A moment hierarchy for spins 2 on a decagonal prism

All 20 sites have spin s = 2. H = Σ J Sᵢ·Sⱼ over 30 bonds:
J = 1 on the path 1–2–…–10, the path 11–12–…–20, 1–10, 1–11, 2–12, 3–13, 4–14, 5–15, 6–16, 7–17, 8–18, 9–19, 10–20, 11–20
It has 9.5×10¹³ states and 40 site symmetries. Enclose its ground-state energy E₀.

Bounds are rounded outwards (lower ones down, upper ones up). Gaps and percentages come from the printed bounds.

Luttinger–Tisza. The matrix J has det(x − J) = (x + 3)(x + 1)(x − 1)(x − 3)(x² + x − 1)²(x² − x − 1)²(x² + 3x + 1)²(x² − 3x + 1)². Its lowest eigenvalue is −3, so J + μ ⪰ 0 for μ = 3. Then H + ½Σ μSᵢ² is a sum of squares, and E₀ ≥ −½Σ μ s(s+1) = −½(20×3×6) ≥ −180.00. With s² instead, unentangled states have ⟨H⟩ ≥ −120.00.

Or split H into solvable pieces and their symmetry images, and add up the minima. S(A) sums the spins on the sites A:
  0.5 S₁·S(2,10,11) ≥ −0.5×2×(6 + 1) = −7 [20 images]
Pairs in several pieces get their full J: 2×0.5 = 1 on 1–2, 1–11 (and pairs equivalent by symmetry). So E₀ ≥ −20×7 = −140. Luttinger–Tisza's optimum would make 0.5 S₁·S(2,10,11) ≈ −9.0, below its minimum.

Matrix-product states of spin 0 keeping 10, 30, 100 and 300 multiplets (33 s) certify E₀ ≤ −133.88, −134.97, −135.105 and −135.109. From below, minimize ⟨H⟩ over moments that obey ⟨O†O⟩ ≥ 0 for O in a growing span of operators, and two commutator conditions that any ground state meets. Quadratics are Sᵢ·Sⱼ, Sᵢ×Sⱼ and the symmetric traceless tensors SᵢᵃSⱼᵇ (also with i = j). Gaps are relative to the best trial energy, −135.109:
  the identity and the 20 spins, which is Luttinger–Tisza with the best μ (11 moments, <0.1 s): E₀ ≥ −180.00, gap 33%
  + quadratics on the 30 bonds (92 moments, 0.1 s): E₀ ≥ −136.37, gap 0.93%
  + quadratics on 70 pairs within distance 2 (248 moments, 0.2 s): E₀ ≥ −135.93, gap 0.61%
  + quadratics on all 190 pairs (554 moments, 1 s): E₀ ≥ −135.51, gap 0.30%
  + ⟨[H, Sᵢ·Sⱼ×Sₖ]⟩ = 0 (554 moments, 1 s): E₀ ≥ −135.50, gap 0.29%
  + ⟨[O†, [H, O]]⟩ ≥ 0 (554 moments, 3 s): E₀ ≥ −135.40, gap 0.22%
  + Sᵢ(Sⱼ·Sₖ) and Sᵢ·Sⱼ×Sₖ on connected sites (1433 moments, 8 s): E₀ ≥ −135.168, gap 0.044%
So −6.7584 ≤ E₀/20 ≤ −6.7554. Entanglement gains at least −120 + 135.109 = 15.109, and the enclosure's width, 0.059, is 0.39% of that.

The quadratics gain 44.49 in reaching −135.51. That bound falls to −138.99 (8% of the gain lost) without Sᵢ·Sⱼ, falls to −162.07 (60% of the gain lost) without Sᵢ×Sⱼ and barely changes without the tensors.

Uncertified mean ⟨Sᵢ·Sⱼ⟩ in the last relaxation (trial state in brackets), for 150 of the 190 pairs:
  distance 1: −4.47 (−4.47) on 20 pairs like 1–2, −4.58 (−4.57) on 10 pairs like 1–11
  distance 2: 3.57 (3.57) on 20 pairs like 1–3, 3.83 (3.83) on 20 pairs like 1–12
  distance 3: −3.35 (−3.37) on 20 pairs like 1–4, −3.56 (−3.57) on 20 pairs like 1–13
  distance 4: 3.20 (3.21) on 20 pairs like 1–5
  distance 5: −3.18 (−3.20) on 10 pairs like 1–6
  distance 6: 3.16 (3.18) on 10 pairs like 1–16
The pieces' gap of 3.6% arises as the trial state's unrounded correlations give 0.5 S₁·S(2,10,11) ≈ −6.76 against −7.

With ⟨H⟩ at most the trial energy, quadratics and commutators certify that in any ground state ⟨Sᵢ·Sⱼ⟩, averaged over the 20 pairs like 1–2, is in [−4.51, −4.43], below the unentangled limit −4. Likewise S(S+1) ≤ 2, so the total spin is at most 1. As no loop is frustrated, Lieb–Mattis does better, and gives exactly 0.